Ground state of 4 logarithmic charges on the real line beside 1 fixed charge

4 classical unit charges move on the real line, with the pair energy −ln|x − x′|. Each also has the energy U(x) = x²/2 − (1/2)x − 3 ln|x|, from a displaced harmonic trap and a charge 3 fixed at 0. Find the lowest energy E₀, and how many charges lie on each side of 0.

Bounds, including the cost of any other n, are rounded outwards (lower ones down, upper ones up). Gaps come from the printed bounds.

With the order fixed, and the number n of charges left of 0, every term is convex, so the energy lies above its tangent plane and a stationary point is that sector's minimum. Following Stieltjes, let y = Π(x − x_i). The force on x_i from the other mobile charges is y″/(2y′), and must equal U′ = x − 1/2 − 3/x. So xy″ + (−2x² + x + 6)y′ vanishes at all 4 zeros of y, and is a multiple of y. The leading power fixes the factor as −8x + λ, with λ still free.

Moving −8xy to the left leaves a tridiagonal eigenvalue problem for λ:
1 ↦ 8x
x ↦ 6x² + x + 6
x² ↦ 4x³ + 2x² + 14x
x³ ↦ 2x⁴ + 3x³ + 24x²
x⁴ ↦ 4x⁴ + 36x³
The leading minors of λ minus this matrix, by the three-term recursion, are
λ
λ² − λ − 48
λ³ − 3λ² − 130λ + 96
λ⁴ − 6λ³ − 217λ² + 582λ + 4320
λ⁵ − 10λ⁴ − 265λ³ + 1666λ² + 11352λ − 24192

The last has 5 real roots. Each gives a y with a different n, as isolating its zeros in interval arithmetic shows, so every sector is covered. Σx and E use the unrounded zeros.
λ | Σx | zeros | n | E, at least
−13.472 | 8.736 | 1.014, 1.742, 2.53, 3.451 | 0 | −2.5942
−5.808 | 4.904 | −1.864, 1.349, 2.22, 3.198 | 1 | −5.523244
1.799 | 1.1 | −2.283, −1.313, 1.805, 2.891 | 2 | −5.2009
9.621 | −2.81 | −2.595, −1.708, −0.961, 2.454 | 3 | −1.6899
17.86 | −6.93 | −2.859, −2.018, −1.327, −0.726 | 4 | 5.1978
Each sector attains its E, so −5.523244 ≤ E₀ ≤ −5.523243, with n = 1. Any other n costs at least 0.32 more. For n = 1, y ≈ x⁴ − 4.904x³ + 1.798x² + 17.28x − 17.85.

Cluster bounds, for comparison. Averaging over all subsets of m charges, E is 12/(m(m − 1)) times the mean energy of a subset in the weaker field tU, with t = (m − 1)/3. The same equation gives a subset's minimum. The last column is the gap per pair, relative to the unit coupling.
m | t | best positions | minimum | factor | lower bound | gap
2 | 1/3 | −1.836, 2.435 | −1.49920 | 6 | −8.996 | 58%
3 | 2/3 | −1.857, 1.634, 2.958 | −3.44721 | 2 | −6.895 | 23%